Density-matrix conditions for an octahedron in the Hubbard model

The six sites have one orbital each, and the 12 bonds are 1–2–3–4–5, 1–4, 1–5, 1–6, 2–5, 2–6, 3–5, 3–6 and 4–6. The Hamiltonian is H = −t Σ hᵢⱼ + U Σ nᵢ↑nᵢ↓, where hᵢⱼ = Σσ (c†ᵢσ cⱼσ + h.c.) hops along a bond. Here t = 1 and U = 2, so energies are in units of t.

We bound E₀, the lowest energy of this finite lattice model with four electrons and any spin, by minimizing ⟨H⟩ under conditions that every two-electron density matrix obeys. The dual solutions are verified in interval arithmetic.

Bounds are rounded outwards (lower ones down, upper ones up). Gaps, gains and their percentages come from the printed numbers.

The one-electron levels are −4, 0 (three times) and 2 (twice), so four free electrons leave an open shell, with two in the three orbitals at 0. The best determinant found, which breaks spin symmetry with |n↑ − n↓| up to 0.56, gives E₀ ≤ −7.0740 and a numerical eigenvector of spin 0 over 225 determinants gives E₀ ≤ −7.1819, a correlation energy of 0.1079.

Averaged over spin rotations and the 48 permutations of the sites that preserve H, the one- and two-electron density matrices have 27 distinct entries, which fix ⟨H⟩ and are tied by ⟨Σnᵢ⟩ = 4 and ⟨c†c(Σnᵢ − 4)⟩ = 0. Condition D asks for ⟨A†A⟩ ≥ 0 for every combination A of products cc, which gives blocks of 21 singlet and 15 triplet pairs. Alone, it lets all 6 electron pairs take the ground state of two electrons with the one-body terms divided by 3. That energy is at least −2.4562 for a singlet and −1.3334 for a triplet, so E₀ ≥ 6×(−2.4562) = −14.7372. This puts 3.89 electrons in one orbital.

Q does the same for c†c†, and G for c†c less a constant, with 36 charge and 36 spin operators. T1 and T2 ask for ⟨A†A + AA†⟩ ≥ 0 with A made of ccc or of c†cc, in which three-electron terms cancel; T2 has 216 spin-½ and 90 spin-3/2 operators. Symmetry splits the blocks further.

conditions | largest block | seconds | E₀ ≥ | gap/correlation energy
DQ | 7 | 0.03 | −7.498 | 293%
DG | 8 | 0.05 | −7.2700 | 82%
DQG | 8 | 0.06 | −7.2693 | 81%
DQG + T1 | 12 | 0.09 | −7.2657 | 78%
DQG + T2 terms within a bond | 14 | 0.08 | −7.2693 | 81%
DQG + T2 terms on any two sites | 20 | 0.09 | −7.2693 | 81%
DQG + T1 + T2 | 38 | 0.2 | −7.2250 | 40%

The optima found violate the missing conditions by these lowest eigenvalues, for A with a unit vector of coefficients over distinct products of spin orbitals.

optimum | Q (singlet, triplet) | G (charge, spin) | T1 (spin ½, 3/2) | T2 (spin ½, 3/2)
D | −0.96, −0.96 | −0.11, −3.9 | −0.97, −0.97 | −3.9, −3.9
DQ | imposed | −0.032, −0.057 | −0.027, −0.015 | −0.083, −0.079
DG | −0.0026, ≥ 0 | imposed | −0.0064, ≥ 0 | −0.017, −0.0062
DQG | imposed | imposed | −0.0037, ≥ 0 | −0.013, −0.0062
DQG + T1 | imposed | imposed | imposed | −0.0098, −0.0060

A most violated T2 operator at the DQG optimum has 0.04%, 43.78% and 56.18% of its weight on one, two and three sites. Of the 0.0443 that T1 and T2 gain together, T1 alone brings 8% and T2 within bonds 0%. Taking one block out of DQG lowers its unrounded bound by 0.379 for D's singlets, 0.169 for G's spin block, 0.033 for G's charge block and 0.016 for D's triplets, and by under 0.001 for Q's singlets or Q's triplets. Some of the uncertified optimal moments compare with the symmetry-averaged trial state's as follows.

moment | DQ | DQG | all five | trial state
⟨n₁↑n₁↓⟩ | 0.022 | 0.044 | 0.050 | 0.056
⟨h₁₂⟩ | 0.646 | 0.650 | 0.652 | 0.654
⟨S₁·S₂⟩ | −0.105 | −0.112 | −0.116 | −0.117
natural occupation 1 | 1.970 | 1.967 | 1.974 | 1.974
natural occupation 2 | 0.656 | 0.666 | 0.663 | 0.668
natural occupation 3 | 0.656 | 0.666 | 0.663 | 0.668
natural occupation 4 | 0.656 | 0.666 | 0.663 | 0.668

As U varies, the first three rungs give these lower bounds.

U | best determinant | trial spin | E₀ ≤ | DQ | DG | DQG | last gap/correlation energy
−4 | −12.436 | 0 | −12.995 | −26.352 | −13.044 | −13.044 | 8.8%
1 | −7.518 | 0 | −7.549 | −7.668 | −7.577 | −7.577 | 90%
2 | −7.0740 | 0 | −7.1819 | −7.498 | −7.2700 | −7.2693 | 81%
4 | −6.295 | 0 | −6.624 | −7.323 | −6.864 | −6.860 | 72%
8 | −5.154 | 0 | −5.936 | −7.176 | −6.450 | −6.432 | 63%
16 | −4.043 | 0 | −5.295 | −7.071 | −6.133 | −6.101 | 64%